Extending a lower bound as orbitals are added: 6 electrons in 5 orbitals of the molecule FC1CC=N1

The molecule C₃H₄FN (SMILES FC1CC=N1, with its heavy atoms numbered from the left). Bond lengths in Å: F–C2 1.36; C4–N 1.28. We keep 6 electrons in 5 localized RHF/6-31G* orbitals, and freeze the other 32. Filled in the mean field: 1 = σ(F–C2), 2 = p(F), 3 = π(C4–N). Empty: 4 = π*(C4–N), 5 = σ*(F–C2).

Let a_p and b_p remove an up and a down electron from orbital p, and E_pq = a_p†a_q + b_p†b_q. Then H = Σ h_pq E_pq + ½ Σ (pq|rs) (E_pq E_rs − δ_qr E_ps) is defined by these rounded integrals, with h_pq = h_qp and (pq|rs) = (qp|rs) = (rs|pq). Any others are set to zero. That can drop small repulsion integrals, apart from their mean field, which we add to h. With that and the rounding, this H is only a model of the active space. Energies are in millihartree.
h11 = −3968, h22 = −3372, h33 = −1846, h44 = −1441, h55 = −2360, h12 = 18, h13 = 68, h14 = 53, h15 = −456, h23 = −8, h24 = −7, h25 = −16, h34 = 146, h35 = −85, h45 = 65
(11|11) = 934, (11|22) = 751, (11|33) = 238, (11|44) = 225, (11|55) = 711, (22|22) = 891, (22|33) = 204, (22|44) = 194, (22|55) = 569, (33|33) = 498, (33|44) = 497, (33|55) = 270, (44|44) = 535, (44|55) = 255, (55|55) = 658
(12|12) = 70, (13|13) = 2, (15|15) = 178, (25|25) = 24, (34|34) = 147, (35|35) = 9, (45|45) = 5
(11|13) = −10, (11|14) = −23, (11|15) = 146, (11|24) = 2, (11|25) = 4, (11|34) = −29, (11|35) = 35, (11|45) = −11, (22|13) = −3, (22|14) = −19, (22|15) = 198, (22|24) = 2, (22|25) = 5, (22|34) = −22, (22|35) = 25, (22|45) = −11, (33|12) = −8, (33|13) = 6, (33|14) = 4, (33|15) = −29, (33|25) = 2, (33|34) = −44, (33|35) = −28, (33|45) = 14, (44|12) = −7, (44|13) = 8, (44|14) = 7, (44|15) = −26, (44|25) = 2, (44|34) = −6, (44|35) = −31, (44|45) = 10, (55|13) = −13, (55|14) = −14, (55|15) = 23, (55|25) = 2, (55|34) = −33, (55|35) = 34, (55|45) = −5
(12|24) = −2, (12|25) = 32, (13|15) = 8, (13|34) = 3, (13|35) = −3, (14|15) = −8, (14|34) = 7, (15|25) = 2, (15|34) = 4, (15|35) = −3, (15|45) = −7, (34|35) = 6, (34|45) = −22, (35|45) = −3

We have numbered the empty orbitals roughly in order of falling occupation, from a preliminary diagonalization of the whole active space. We begin with orbitals 1 to 4, dropping every term of H that has another, and then bring back orbital 5. H, E₀, the operators and the sums over orbitals always refer to the orbitals kept so far.

E₀ is the lowest energy of this finite-basis H for 6 electrons with total spin 0. ⟨H⟩ is linear in the moments γ_pq = ⟨E_pq⟩ and Γ(pq|rs) = ⟨E_pq E_rs⟩ − δ_qr γ_ps, the spin-free one- and two-electron reduced density matrices (RDMs). As H is real, we can take the state to be real, with γ_pq = γ_qp and Γ(pq|rs) = Γ(rs|pq) = Γ(qp|sr). Minimizing ⟨H⟩ over all values of the moments that meet a chosen set of necessary conditions is a semidefinite program, and gives a lower bound (the variational 2-RDM method, or bootstrap).

Our operators are the excitations E_pq, the triplet excitations M_pq = √6 b_p†a_q, the singlet pairs S_pq = b_q a_p + b_p a_q, the triplet pairs T_pq = √6 a_q a_p, the hole pairs S† and T†, and c_p = √2 a_p and c†. The square roots only clear fractions. Averaging a state over all directions of its spin leaves γ and Γ unchanged, so we always do so, for trial states too. Then γ and Γ determine the averages of our operators' products. Normal ordering gives
⟨M_pq†M_rs⟩ = 3δ_pr γ_qs − Γ(qp|rs) − 2Γ(qs|rp)
⟨S_pq†S_rs⟩ = Γ(pr|qs) + Γ(ps|qr)
⟨T_pq†T_rs⟩ = Γ(pr|qs) − Γ(ps|qr)
For holes, add 2δ_pq w_rs + 2δ_rs w_pq − δ_ps w_rq − δ_rq w_ps to each Γ(pq|rs), where w = δ − γ.

The N-representability conditions that we impose are:
- Sum rules, two for the number of electrons and one for the total spin: Σ γ_pp = 6, Σ_r Γ(pq|rr) = 5γ_pq and Σ_r Γ(pr|rq) = −γ_pq.
- Box bounds: 0 ≤ γ_pp ≤ 2, 0 ≤ Γ(pp|qq) ≤ 4, and any other γ is within ±1 and Γ within ±2.
- ⟨A†A⟩ ≥ 0 for each single operator A above.
- The square O†O has ⟨O†O⟩ ≥ 0 for every real combination O of the operators in a chosen basis, so that their moment matrix ⟨A†B⟩ is positive semidefinite. It has a block for each type of operator, and the constant 1 counts as type E. Complete blocks give the P (S, T), Q (S†, T†) and G (E, M) conditions. With only two holes, as at the start, Q alone would already be exact.

This H is small enough to diagonalize, so we do that first. To make a trial state, we take the main kets of the exact lowest state, and optimize and round their amplitudes. This trial state, which we don't normalize, gives an upper bound. In its kets, pq creates the singlet pair a_p†b_q† + a_q†b_p†, and pp creates a_p†b_p†.
ψ = 200|11 22 33⟩ − 38|11 22 44⟩ + 3|11 22 34⟩ + 2|13 22 44⟩
Its energy is U ≈ −11449.065, and its correlation energy, counted from its first ket, is 28. The orbitals hold 2.00, 2.00, 1.93 and 0.07 electrons. By the gap we mean U minus the lower bound, and by a gain or loss a rise or fall of the lower bound. We also solve with complete blocks beforehand, and use that bound and E₀ to judge our progress and decide when to stop.

We start with an empty basis. The bound is then −12622.

At each step we look for single operators or small groups that would rule out the current minimizer, and shortlist them, mainly by cheap estimates that use ψ. We try each candidate by solving again, and keep the one that raises the bound most per operator. Those that we show or work through are picked afterwards: the winner, and a sample that favours large gains and violations. Choices are made before rounding, and ties or very near ties are broken arbitrarily. Gains, losses and computed bounds follow from the rounded gaps, so a very small gain or loss shows as zero. Moments, matrix entries, weights and other diagnostics are each rounded from unrounded values, so they can disagree in the last digits, or show as zero when small. Numbers are computed in floating point unless they are called proved. Proved bounds are rounded outwards, and the windows between them come from the printed numbers, as do percentages. By the minimizer we mean the optimal moments, taken near their analytic centre if they aren't unique.

In tables, O combines the new operators, and perhaps some already in the basis, so that its square has a negative average at the minimizer.

Steps 1 to 11, showing only what we keep:
step | gap | add | O | ⟨O†O⟩ | in ψ | gain
1 | 1173 | M34, M43 | M34 − 0.6 M43 | −5.0 | 1.0 | 266
2 | 907 | M13, M14, M33 | M33 + M34 − 0.7 M13 − 0.6 M14 | −46 | 0.2 | 374
3 | 533 | M44 | M14 − M44 | −12 | <0.1 | 163
4 | 370 | M31 | M13 − M31 | −12 | 0.2 | 80
5 | 290.2 | S11†, S22† | S11† + S22† | −8.0 | 0 | 140.0
6 | 150.2 | S12† | S12† + S22† | −8.0 | 0 | 50.0
7 | 100.2 | M11 | M11 + M14 | −12 | <0.1 | 49.7
8 | 50.5 | S14† | S14† − S22† | −8.0 | 0 | 8.0
9 | 42.5 | M24 | M24 + M44 | −12 | <0.1 | 14.0
10 | 28.54 | M23 | M23 + M33 | −7.2 | <0.01 | 18.21
11 | 10.33 | M21 | M21 − M33 | −6.0 | <0.01 | 10.17

With 15 operators added, the gap is 0.163. We stop here, and accept this gap against the 0.021 that complete blocks would leave. We try removing each operator in turn, but drop none.

The sum-of-squares certificate for the conditions that we chose, rounded to rational numbers and verified in exact arithmetic, proves E₀ ≥ −11449.228.

With the trial state, we have proved −11449.228 ≤ E₀ ≤ −11449.064, a window of 0.164, or 0.59% of ψ's correlation energy. Our earlier diagonalization gave E₀ ≈ −11449.086, so the lower bound is off by 0.142 and the upper by 0.022.

Now bring back orbital 5, σ*(F–C2). That can lower E₀, so the last lower bound need not hold.

As before, we first diagonalize H, solve with complete blocks, and make a trial state:
ψ = 200|11 22 33⟩ − 38|11 22 44⟩ − 15|22 33 55⟩ + 3|11 22 34⟩ + 3|22 44 55⟩ − 2|11 33 55⟩ + 2|13 22 44⟩ − |15 22 33⟩ + |22 33 45⟩
Its energy is U ≈ −11462.503, and its correlation energy, counted from its first ket, is 42. The orbitals hold 1.99, 2.00, 1.93, 0.07 and 0.01 electrons.

With the basis that we have, the bound is −15308.

No operator in the basis acts on the new orbital yet. So for as long as box bounds account for over 30% of the gap, we try whole classes of operators that do, and keep the class that gains most per operator if it closes at least a fifth of the gap. The gap is 3845.
The off-diagonal moments that lower the minimizer's energy most, relative to ψ, are Γ(15|22) = −2 (−0.02 in ψ; coefficient 396 in ⟨H⟩, counting every term with this moment), Γ(11|15) = −2 (−0.01 in ψ; coefficient 292 in ⟨H⟩), γ15 = 0.40 (−0.01 in ψ; coefficient −912 in ⟨H⟩) and Γ(15|15) = −2 (−0.15 in ψ; coefficient 178 in ⟨H⟩).
add | gain
E15, E25, E35, E45 | 57
E15, E25, E35, E45, E51, E52, E53, E54, E55 | 846
E51, E52, E53, E54 | 33
M15, M25, M35, M45 | 1930
M15, M25, M35, M45, M51, M52, M53, M54, M55 | 3378
M51, M52, M53, M54 | 1926
S15, S25, S35, S45, S55 | 393
S15†, S25†, S35†, S45†, S55† | 1836
T15, T25, T35, T45 | 56
T15†, T25†, T35†, T45† | 50
We keep M15, M25, M35 and M45.

The dual solution is a certificate: it writes ⟨H⟩ as the bound plus nonnegative terms, such as weighted squares. A term's slack is its value in ψ, so the slacks add up to the gap and show where the bound, or ψ, falls short. In a tight certificate, an operator's square can therefore have a large weight only if the operator nearly annihilates ψ. A certificate's split into squares isn't unique, so squares that we quote in different places can come from different splits.

The gap is 1915.
Terms with most slack, taking at most one from each block: 192(2 − Γ(15|44)) has 384; 178(2 + Γ(15|15)) has 329; 100(2 − Γ(35|44)) has 200.
Off the diagonal, the energy is lowered most by Γ(15|22) = −1.89 (−0.02 in ψ; coefficient 396 in ⟨H⟩), γ15 = 0.41 (−0.01 in ψ; coefficient −912 in ⟨H⟩), Γ(15|15) = −2 (−0.15 in ψ; coefficient 178 in ⟨H⟩) and Γ(15|51) = −1.00 (0.00 in ψ; coefficient 178 in ⟨H⟩).
add | gain
E15, E25, E35, E45 | 45
E15, E25, E35, E45, E51, E52, E53, E54, E55 | 506
E51, E52, E53, E54 | 28
M51, M52, M53, M54 | 1312
M51, M52, M53, M54, M55 | 1448
S15, S25, S35, S45, S55 | 158
S15†, S25†, S35†, S45†, S55† | 1178
T15, T25, T35, T45 | 29
T15†, T25†, T35†, T45† | 46
We keep M51, M52, M53 and M54.

The gap is 603.
Slack in each block or other part of the certificate, leaving out any that rounds to zero: box bounds 213, single operators 6, M 384.
add | gain
E15, E25, E35, E45 | 38
E15, E25, E35, E45, E51, E52, E53, E54, E55 | 114
E51, E52, E53, E54 | 25
M55 | 136
S15, S25, S35, S45, S55 | 63
S15†, S25†, S35†, S45†, S55† | 313
T15, T25, T35, T45 | 22
T15†, T25†, T35†, T45† | 44
We keep M55, which flips the spin in σ*(F–C2).

The gap is 467.
Terms with most slack: 104(2 + Γ(15|22)) has 207; the square of M13 + 0.37 M53 − 0.25 M43 − 0.19 M52 + … with weight 66 has 90.
add | gain
E15, E25, E35, E45 | 2
E15, E25, E35, E45, E51, E52, E53, E54, E55 | 18
E51, E52, E53, E54 | 1
S15, S25, S35, S45, S55 | 18
S15†, S25†, S35†, S45†, S55† | 315
T15, T25, T35, T45 | 1
T15†, T25†, T35†, T45† | 16
We keep S15†, S25†, S35†, S45† and S55†.

If a square averages to −v at the minimizer, forcing it up to zero should raise the bound by about kv²/2, where k is its stiffness. A new operator often gains more than that, since it allows other squares too. One extra solve gives the stiffness of every square: 1/k = gᵀ(∇²Φ)⁻¹g, where g is the gradient of that average with respect to the independent moments, and Φ = −μ Σ log det is the interior-point solver's barrier, summed over the blocks and scalar inequalities, at the central path's point with μ = gap/200.

Step 1. The gap is 151.9. We try 22 candidates, and show 6.
add | lowest eigenvector of the enlarged matrix | eigenvalue −v | eigenvector's square in ψ | k | kv²/2 | gain
M12 | 0.7 M12 + 0.6 M35 + 0.3 M13 − 0.2 M34 + … | −0.66 | 0.13 | 3.9 | 0.8 | 2.3
M41 | 0.6 M34 − 0.5 M43 − 0.3 M35 − 0.2 M41 + … | −0.082 | 1.1 | 84 | 0.3 | 3.2
S33, S44 | 0.8 S44 + 0.6 S33 | −0.95 | 0.64 | 290 | 131 | 58.1
S33†, S34† | 0.8 S34† − 0.6 S33† − 0.2 S45† + 0.07 S35† + … | −0.54 | 0.11 | 170 | 25 | 27.0
T12†, T25† | 0.7 T12† − 0.7 T25† | −1.8 | 0 | 140 | 227 | 136.9
T13†, T35† | 0.8 T13† + 0.5 T35† | −0.58 | 0.062 | 120 | 20 | 20.8
We keep T12† and T25†. Since T12† puts an electron into the nearly full p(F), it nearly annihilates ψ, and its square averages to about 0 there. The new certificate has T12† in the square of T12† − 0.56 T25†, with weight 161, and its cross terms with T12† supply 182 of the coefficient 396 of Γ(15|22) in ⟨H⟩.

Step 2. The gap is 14.96. We try 25 candidates, and show 8.
Terms with most slack: the square of M34 − 0.73 M45 + 0.68 M14 + 0.56 M54 + … with weight 34 has 5.3; the square of S11† + 0.26 S22† + 0.12 S12† + 0.12 S55† + … with weight 322 has 1.9.
(a) The minimizer has Γ(33|33) = 1.825 (1.93 in ψ), Γ(34|34) = −0.45 (−0.37 in ψ; coefficient 147 in ⟨H⟩), γ33 = 1.890, γ44 = 0.11 and Γ(44|44) = 0.06. For O = S33† + 0.2 S44†,
⟨O†O⟩ = [4 − 4γ33 + 2Γ(33|33)] + 0.04[4 − 4γ44 + 2Γ(44|44)] + 0.8Γ(34|34) = 0.090 + 0.147 − 0.360 = −0.123, against less than 0.001 in ψ.
Adding S33† and S44† would give the enlarged matrix the lowest eigenvalue −0.13, whose eigenvector's square has stiffness 1.4, which suggests a gain of 0.01. They gain 5.60, and separately they gain 0.13 and 0.02.
(b) The minimizer has Γ(44|44) = 0.055 (0.070 in ψ). For O = S44 + 0.2 S33,
⟨O†O⟩ = 2Γ(44|44) + 0.08Γ(33|33) + 0.8Γ(34|34) = 0.110 + 0.146 − 0.360 = −0.104, against 0.001 in ψ.
Adding S33 and S44 would give eigenvalue −0.11 and stiffness 430, so we expect 2.6. They gain 4.52.
(c) The minimizer has Γ(14|34) = −0.13 (−0.02 in ψ; coefficient 14 in ⟨H⟩), Γ(11|33) = 3.76, Γ(13|31) = −1.88 and Γ(13|33) = 0.00. For O = S44 + 0.2 S33 + 0.1 S13,
⟨O†O⟩ = 2Γ(44|44) + 0.08Γ(33|33) + 0.01[Γ(11|33) + Γ(13|31)] + 0.8Γ(34|34) + 0.4Γ(14|34) + 0.08Γ(13|33) = 0.110 + 0.146 + 0.019 − 0.360 − 0.052 + 0.000 = −0.137, against 0.013 in ψ.
Adding S13, S33 and S44 would give eigenvalue −0.14 and stiffness 390, so we expect 3.8. They gain 5.74.
Gains from other candidates: M12 → 0.21; S23† → 0.02; S33† → 0.13; T14, T34 and T35 → 1.68; T24† → 1.08.
We keep S33† and S44†. To see why S33† and S44† go together, note that S33†|11 22 44⟩ = S44†|11 22 33⟩. These kets have amplitudes −38 and 200 in ψ, so they cancel in S33† + 0.19 S44†. Its square averages to less than 0.0001 in ψ, against 0.14 for S33† alone. The new certificate has S44† in the square of S33† + 0.2 S44† + 0.07 S15† − 0.03 S35† + …, with weight 164, and its cross terms with S44† supply 131 of the coefficient 147 of Γ(34|34) in ⟨H⟩.

Step 3. The gap is 9.36. We try 23 candidates, and show 8.
add | eigenvector | −v | in ψ | k | kv²/2 | gain
S11, S55 | S55 + 0.1 S11 | −0.040 | 0.0047 | 2800 | 2.2 | 2.58
S33, S44 | S44 + 0.2 S33 | −0.035 | 0.0009 | 2900 | 1.8 | 1.55
S13† | 0.7 S13† − 0.5 S11† − 0.4 S12† + 0.3 S33† + … | −0.013 | 0.0051 | 1.3 | <0.01 | 0.93
S34† | 0.9 S34† + 0.4 S12† + 0.2 S33† − 0.2 S14† + … | −0.010 | 0.0021 | 0.23 | <0.01 | 0.76
T14, T34 | T34 + 0.3 T14 | −0.024 | 0.013 | 930 | 0.27 | 0.73
T13† | 0.8 T12† − 0.6 T13† + … | −0.016 | 0.0004 | 200 | 0.03 | 0.08
T15† | 0.7 T15† + 0.7 T25† + 0.08 T12† | −0.015 | 0.0004 | 550 | 0.06 | 0.12
T45† | T25† − 0.1 T12† + 0.015 T45† | −0.0012 | 0.0013 | 6800 | <0.01 | 0.02
We keep S11 and S55. Note that S55|22 33 55⟩ = S11|11 22 33⟩. These kets have amplitudes −15 and 200 in ψ, so they cancel in S55 + 0.075 S11. Its square averages to 0.00040 in ψ, against 0.023 for S55 alone. The new certificate has S11 in the square of S55 + 0.09 S11, with weight 103, and its cross terms with S11 supply 37 of the coefficient 178 of Γ(15|15) in ⟨H⟩.

Step 4. The gap is 6.78. We try 35 candidates, and show 8.
Slack by part: single operators 0.2, M 5.4, S 0.1, S† 1.1.
Terms with most slack: the square of M45 − 0.41 M11 + 0.35 M55 + 0.33 M44 + … with weight 55 has 2.2; the square of S11† + 0.71 S22† + 0.47 S33† − 0.34 S15† + … with weight 104 has 0.7.
(a) The minimizer has Γ(13|52) = 0.032 (0.000 in ψ; coefficient 0 in ⟨H⟩) and Γ(11|23) = 0.04 (0.00 in ψ; coefficient 0 in ⟨H⟩). For A = M35, B = M12, C = M13 and D = M55,
⟨A†A⟩ = 3γ55 − 2Γ(33|55) − Γ(35|53) = 0.041
⟨A†B⟩ = −Γ(12|53) − 2Γ(13|52) = −0.051, ⟨B†B⟩ = 3γ22 − 2Γ(11|22) − Γ(12|21) = 0.054
⟨A†C⟩ = −3Γ(13|53) = 0.001, ⟨B†C⟩ = 3γ23 − 2Γ(11|23) − Γ(12|31) = −0.022, ⟨C†C⟩ = 3γ33 − 2Γ(11|33) − Γ(13|31) = 0.03
⟨A†D⟩ = −3Γ(35|55) = 0.034, ⟨B†D⟩ = −Γ(12|55) − 2Γ(15|52) = −0.009, ⟨C†D⟩ = −Γ(13|55) − 2Γ(15|53) = 0.017, ⟨D†D⟩ = 3γ55 − 3Γ(55|55) = 0.05
So O = A + 0.8B + 0.5C − 0.5D has ⟨O†O⟩ = −0.038, against 0.032 in ψ.
Adding M12 would give eigenvalue −0.025 and stiffness 0.78, so we expect less than 0.01. It gains 0.07.
(b) The minimizer has γ44 = 0.085 (0.071 in ψ) and Γ(11|22) = 3.94 (3.98 in ψ). For A = S34†, B = S12† and C = S44†,
⟨A†A⟩ = 2 − γ33 − γ44 + Γ(33|44) + Γ(34|43) = 0
⟨A†B⟩ = Γ(13|24) + Γ(14|23) = −0.007, ⟨B†B⟩ = 2 − γ11 − γ22 + Γ(11|22) + Γ(12|21) = 0.000
⟨A†C⟩ = −2γ34 + 2Γ(34|44) = −0.15, ⟨B†C⟩ = 2Γ(14|24) = 0.00, ⟨C†C⟩ = 4 − 4γ44 + 2Γ(44|44) = 3.79
So O = A + 0.6B + 0.04C has ⟨O†O⟩ = −0.014, against 0.0024 in ψ.
Adding S34† would give eigenvalue −0.012 and stiffness 0.12, so we expect less than 0.01. It gains 0.78.
Gains from other candidates: E22, E33 and E44 → 1.16; S33 and S44 → 1.31; S35 → 0.78; T13† → 0.04; T15† and T23† → 0.18; T24† → 0.44.
We keep S34†, which puts a singlet pair into π(C4–N) and π*(C4–N). Since S34† puts an electron into the nearly full π(C4–N), it nearly annihilates ψ, and its square averages to only 0.0009 there. The new certificate has S34† in the square of S34† − 0.06 S33† + 0.03 S25† + …, with weight 233, and its cross terms with S34† supply −57 of the coefficient −88 of Γ(33|34) in ⟨H⟩.

Step 5. The gap is 6.00. We try 33 candidates, and show 11.
(a) The minimizer has γ44 = 0.080 (0.071 in ψ) and γ23 = 0.011 (0.000 in ψ; coefficient −16 in ⟨H⟩). For A = S34† and B = S24†,
⟨A†A⟩ = 2 − γ33 − γ44 + Γ(33|44) + Γ(34|43) = 0.0015
⟨A†B⟩ = −γ23 + Γ(23|44) + Γ(24|43) = −0.0108, ⟨B†B⟩ = 2 − γ22 − γ44 + Γ(22|44) + Γ(24|42) = 0.017
So O = A + 0.5B has ⟨O†O⟩ = −0.0051, against 0.00091 in ψ.
Adding S24† would give eigenvalue −0.0072 and stiffness 740, so we expect 0.02. It gains 0.07.
(b) The minimizer has Γ(34|34) = −0.382 (−0.367 in ψ; coefficient 147 in ⟨H⟩) and Γ(35|44) = 0.023 (0.000 in ψ; coefficient −62 in ⟨H⟩). For A = M34, B = M43, C = M54 and D = M41,
⟨A†A⟩ = 3γ44 − 2Γ(33|44) − Γ(34|43) = 0.2392
⟨A†B⟩ = −3Γ(34|34) = 1.1466, ⟨B†B⟩ = 3γ33 − 2Γ(33|44) − Γ(34|43) = 5.756
⟨A†C⟩ = −Γ(34|45) − 2Γ(35|44) = −0.0386, ⟨B†C⟩ = −3Γ(34|54) = −0.020, ⟨C†C⟩ = 3γ44 − 2Γ(44|55) − Γ(45|54) = 0.167
⟨A†D⟩ = −3Γ(14|34) = 0.225, ⟨B†D⟩ = 3γ13 − 2Γ(13|44) − Γ(14|43) = 0.01, ⟨C†D⟩ = −3Γ(14|54) = 0.00, ⟨D†D⟩ = 3γ11 − 2Γ(11|44) − Γ(14|41) = 5.72
So O = A − 0.2B + 0.2C − 0.04D has ⟨O†O⟩ = −0.0050, against 0.014 in ψ.
Adding M41 would give eigenvalue −0.013 and stiffness 6400, so we expect 0.54. It gains 0.74.
(c) The minimizer has Γ(13|42) = −0.09 (0.00 in ψ; coefficient 0 in ⟨H⟩) and Γ(12|43) = 0.05 (0.00 in ψ; coefficient 0 in ⟨H⟩). For A = T14† and B = T23†,
⟨A†A⟩ = 6 − 3γ11 − 3γ44 + Γ(11|44) − Γ(14|41) = 0.03
⟨A†B⟩ = Γ(12|43) − Γ(13|42) = 0.14, ⟨B†B⟩ = 6 − 3γ22 − 3γ33 + Γ(22|33) − Γ(23|32) = 0.03
So O = A − B has ⟨O†O⟩ = −0.22, against 0.033 in ψ.
Adding T14† and T23† would give eigenvalue −0.12 and stiffness 1.1, so we expect 0.01. They gain 0.13, and separately they gain 0.01 and 0.11.
Gains from other candidates: M12 → 0.07; S15 → 0.22; S33 and S44 → 1.32; S13† → 0.47; T14, T34 and T35 → 0.92; T34 and T35 → 0.54; T24† → 0.36; T34† → 0.04.
We keep M41, which moves an electron from σ(F–C2) to π*(C4–N) and flips its spin.

Step 6. The gap is 5.26. We try 32 candidates, and show 7.
add | eigenvector | −v | in ψ | k | kv²/2 | gain
M12 | 0.7 M35 − 0.7 M12 − 0.07 M55 + 0.05 M34 + … | −0.25 | 0.023 | 0.46 | 0.01 | 0.05
S33, S44 | 0.8 S44 + 0.5 S55 + 0.2 S33 + 0.05 S11 | −0.047 | 0.0020 | 880 | 1.0 | 1.47
S35 | 0.9 S55 + 0.5 S35 + 0.07 S11 | −0.010 | 0.0036 | 5600 | 0.28 | 0.41
S23† | 0.7 S15† + 0.7 S23† + 0.09 S33† + 0.08 S11† + … | −0.095 | 0.0001 | 4.0 | 0.02 | 0.06
S24† | 0.7 S34† + 0.5 S11† + 0.4 S24† + 0.2 S15† + … | −0.0054 | 0.00062 | 1200 | 0.02 | 0.06
T14, T34, T35 | 0.9 T34 + 0.4 T35 + 0.1 T14 | −0.018 | 0.0052 | 2400 | 0.39 | 0.69
T15†, T23† | 0.7 T15† − 0.7 T23† + 0.04 T12† + … | −0.26 | <0.001 | 0.44 | 0.01 | 0.09
We keep S33 and S44. Note that S44|11 22 44⟩ = S33|11 22 33⟩. These kets have amplitudes −38 and 200 in ψ, so they cancel in S44 + 0.19 S33. Its square averages to 0.0008 in ψ, against 0.14 for S44 alone. The new certificate has S33 in the square of S44 + 0.2 S33 + 0.1 S55 + …, with weight 90, and its cross terms with S33 supply 71 of the coefficient 147 of Γ(34|34) in ⟨H⟩.

Step 7. The gap is 3.79. We try 31 candidates.
Slack by part: single operators 0.09, M 2.94, S 0.17, S† 0.59.
Terms with most slack: the square of M55 + 0.92 M15 − 0.68 M13 − 0.59 M35 + … with weight 30 has 1.1; the square of S15† − 0.73 S11† − 0.56 S22† − 0.5 S34† + … with weight 134 has 0.28.
As a check, we then solve for each operator not yet in block M, with these gains: M12 → 0.03; M22 → 0.00; M32 → 0.02; M42 → 0.01.
And for each not yet in block S: S12 → 0.01; S13 → 0.49; S14 → 0.01; S15 → 0.16; S22 → 0.19; S23 → 0.01; S24 → 0.01; S25 → 0.01; S34 → 0.17; S35 → 0.20; S45 → 0.07.
And for each not yet in block S†: S13† → 0.21; S23† → 0.03; S24† → 0.04.
And for each not yet in block T†: T13† → 0.01; T14† → 0.01; T15† → 0.02; T23† → 0.02; T24† → 0.13; T34† → 0.01; T35† → 0.02; T45† → 0.01.
The best of these is also the best of our candidates. We keep S13, which takes a singlet pair from σ(F–C2) and π(C4–N).

Step 8. The gap is 3.30. We try 30 candidates, and show 10.
add | eigenvector | −v | in ψ | k | kv²/2 | gain
E15, E34, E43 | 0.8 E15 + 0.6 E34 + 0.2 E43 | −0.077 | 0.026 | 260 | 0.77 | 0.65
E15, E43 | E15 + 0.1 E43 | −0.024 | 0.048 | 690 | 0.20 | 0.22
E15, E43, E51 | E15 + 0.1 E43 + 0.08 E51 | −0.037 | 0.037 | 670 | 0.46 | 0.74
M12 | 0.8 M35 − 0.5 M12 − 0.2 M21 − 0.1 M13 + … | −0.027 | 0.027 | 1.3 | <0.01 | 0.02
S34 | 0.7 S34 − 0.7 S55 + 0.2 S44 − 0.06 S11 + … | −0.012 | 0.0004 | 990 | 0.07 | 0.10
S45 | 0.7 S44 + 0.5 S45 − 0.5 S55 + 0.1 S33 + … | −0.0051 | 0.0031 | 5000 | 0.07 | 0.18
S23† | 0.7 S23† + 0.6 S15† + 0.3 S33† − 0.1 S14† + … | −0.016 | 0.0001 | 12 | <0.01 | 0.01
S24† | 0.7 S24† + 0.6 S34† + 0.3 S11† − 0.2 S12† + … | −0.0043 | 0.00051 | 1500 | 0.01 | 0.04
T34, T35 | 0.9 T34 + 0.5 T35 | −0.0078 | 0.0074 | 3000 | 0.09 | 0.19
T15† | 0.7 T15† + 0.7 T25† + 0.1 T12† | −0.0051 | 0.00036 | 1100 | 0.01 | 0.01
We keep E15, E43 and E51. Note that E15|22 33 55⟩ = E51|11 22 33⟩. These kets have amplitudes −15 and 200 in ψ, so they cancel in E15 + 0.075 E51. Its square averages to 0.00015 in ψ, against 0.011 for E15 alone. The new certificate has E51 in the square of E15 + 0.08 E51 + 0.04 E43, with weight 83.

With 28 operators added, the gap is 2.562. We stop here to keep the program small. We try removing each operator in turn, but drop none.

The sum-of-squares certificate for the conditions that we chose, rounded to rational numbers and verified in exact arithmetic, proves E₀ ≥ −11465.066. These are some of its main squares:
weight | operator | slack
227 | S11† + 0.08 S55† − 0.07 S14† + 0.07 S22† + … | 0.10
121 | S55 + 0.08 S11 + 0.04 S44 + … | 0.07
113 | S44 + 0.19 S33 + 0.04 S13 | 0.12
110 | M15 − 0.27 M13 + 0.1 M33 + 0.09 M44 + … | 0.35
83 | E15 + 0.08 E51 + 0.04 E43 | 0.23
Note that S11†|22 33 55⟩ = S55†|11 22 33⟩. These kets have amplitudes −15 and 200 in ψ, so they cancel in S11† + 0.075 S55†. Its square averages to 0.00021 in ψ, against 0.023 for S11† alone.

With the trial state, we have proved −11465.066 ≤ E₀ ≤ −11462.503, a window of 2.563, or 6.1% of ψ's correlation energy. Our earlier diagonalization gave E₀ ≈ −11462.711, so the lower bound is off by 2.355 and the upper by 0.208.

Here is a summary, with the gaps that complete blocks would leave, alone and with the T1 and T2 conditions (⟨O†O + OO†⟩ ≥ 0 for every cubic O):
orbitals | operators kept | gap | with P, Q and G | with T1 and T2 too
4 | 15 | 0.163 | 0.021 | 0.021
5 | 43 | 2.562 | 0.299 | 0.208